Free energy of a spin-3/2 Heisenberg cluster on an open chain of 6

Quantum spins a, b, c, d, e, f of size 3/2 have H = ΣJ S·S′ = a·b + b·c + c·d + d·e + e·f. With ħ and Boltzmann's constant 1, bound F = −T ln Z at T = 3.

Bounds are rounded outwards (lower ones down, upper ones up), and the gaps between them come from the printed numbers.

There are 4⁶ = 4096 states. With X = S(S + 1) = 15/4, the means mₙ of Hⁿ over them are m₁ = 0, m₂ = ΣJ²XX′/3 = (5×(15/4)²)/3 = 375/16 and, with no triangles, m₃ = −ΣJ³XX′/6 = −(5×(15/4)²)/6 = −375/32. Exact integer traces give the next ones as 369525/256, −597375/256, 536496075/4096, −3477978525/8192.

Adding angular momenta, b·(a + c) ≥ −6, d·(c + e) ≥ −6 and e·f ≥ −15/4, so H ≥ −63/4. Parallel spins give the ceiling 45/4.

Z/4096 is the mean over the spectrum of φ(x) = exp(−(1/3)x), whose derivatives alternate in sign. A Gauss, Radau or Lobatto rule replaces the spectrum by a few weighted nodes with the same first K moments. It fixes none, one or both of those two ends as nodes, and the others are the roots of an orthogonal polynomial. By Hermite's remainder it overestimates Z if it has a node at −63/4, and otherwise underestimates it.
K = 2: Radau gives (125/1448) φ(−63/4) + 0.9137 φ(125/84) ≈ 16.45 + 0.56, so F ≥ −33.455.
   Radau gives (27/32) φ(−25/12) + (5/32) φ(45/4) ≈ 1.6897 + 0.0037, so F ≤ −26.533.
K = 3: Lobatto gives 0.040554 φ(−63/4) + 0.8563 φ(−25/41) + 0.10318 φ(45/4) ≈ 7.728 + 1.049 + 0.002, so F ≥ −31.471.
   Gauss, from the roots of 16x² + 8x − 375, gives 0.4742 φ((−1 − 2√94)/4) + 0.5258 φ((−1 + 2√94)/4) ≈ 2.594 + 0.114, so F ≤ −27.941.
K = 4: Radau, from the roots of 23120x² − 52112x − 447125, gives 0.01551 φ(−63/4) + 0.5875 φ(−3.413) + 0.3970 φ(5.667) ≈ 2.956 + 1.833 + 0.060, so F ≥ −29.690.
   Radau, from the roots of 2320x² + 10256x − 35425, gives 0.3045 φ(−6.700) + 0.6448 φ(2.279) + 0.05073 φ(45/4) ≈ 2.841 + 0.302 + 0.001, so F ≤ −28.389.
K = 5: Lobatto, from the roots of x² + 1.684x − 16.94, gives 0.008213 φ(−63/4) + 0.4163 φ(−5.043) + 0.5380 φ(3.359) + 0.03748 φ(45/4) ≈ 1.565 + 2.236 + 0.176 + 0.001, so F ≥ −29.096.
   Gauss, from the roots of x³ + 1.50528x² − 60.8349x − 23.5612, gives 0.16388 φ(−8.4076) + 0.6146 φ(−0.3846) + 0.2215 φ(7.287) ≈ 2.7018 + 0.6987 + 0.0195, so F ≤ −28.642.
K = 6: Radau, from the roots of x³ − 2.2438x² − 52.385x + 48.943, gives 0.0042802 φ(−63/4) + 0.26012 φ(−6.6860) + 0.5758 φ(0.9131) + 0.1598 φ(8.017) ≈ 0.8157 + 2.4159 + 0.4247 + 0.0110, so F ≥ −28.852.
   Radau, from the roots of x³ + 6.89891x² − 36.9913x − 105.919, gives 0.096085 φ(−9.6025) + 0.51553 φ(−2.2340) + 0.3636 φ(4.938) + 0.02482 φ(45/4) ≈ 2.3592 + 1.0856 + 0.0701 + 0.0006, so F ≤ −28.724.

Twenty traces took 13 s. Gaps are relative to −T ln 4096 − F, which is 3.81 at the last row's midpoint, and K = 11 is skipped.
K | F ≥ | F ≤ | gap
6 | −28.852 | −28.724 | 3.4%
7 | −28.789 | −28.755 | 0.89%
8 | −28.7719 | −28.7638 | 0.21%
9 | −28.7679 | −28.7661 | 0.047%
10 | −28.76704 | −28.76669 | 0.0092%
12 | −28.766830 | −28.766819 | 0.00029%
13 | −28.7668245 | −28.7668228 | 4.5×10⁻⁵%
For the lower bound at K = 6, the bond-by-bond floor −75/4 gives −28.924, and the floor −14.76 from a certified diagonalization gives −28.833.

Lieb's coherent-state bounds put Z/4096 between those of classical spins of lengths S and S + 1. On this tree they are products of sinh(u)/u over bonds, where u is |J|/T times the two lengths. The shorter spins have u = 3/4 (×5) and the longer ones 25/12 (×5), so −34.57 ≤ F ≤ −26.33.

The susceptibility has χT = tr M²e^(−H/T)/Z, with M = ΣSᶻ. The same rules bound that trace, on the spectrum weighted by M², and it is divided by the opposite bound on Z. The mean of M² over all states is ΣX/3 = 15/2, that of M²H is (2/9)ΣJXX′ = 125/8, and higher powers of H give 6375/32, 121175/128, 6594975/512, 161288025/2048. With K = 12:
T | F ≥ | F ≤ | χT ≥ | χT ≤
12 | −100.799 | −100.798 | 6.284 | 6.285
6 | −51.874 | −51.873 | 5.253 | 5.254
3 | −28.767 | −28.766 | 3.730 | 3.731
3/2 | −19.174 | −19.166 | 2.14 | 2.17
3/4 | −16.25 | −15.91 | 0.67 | 2.16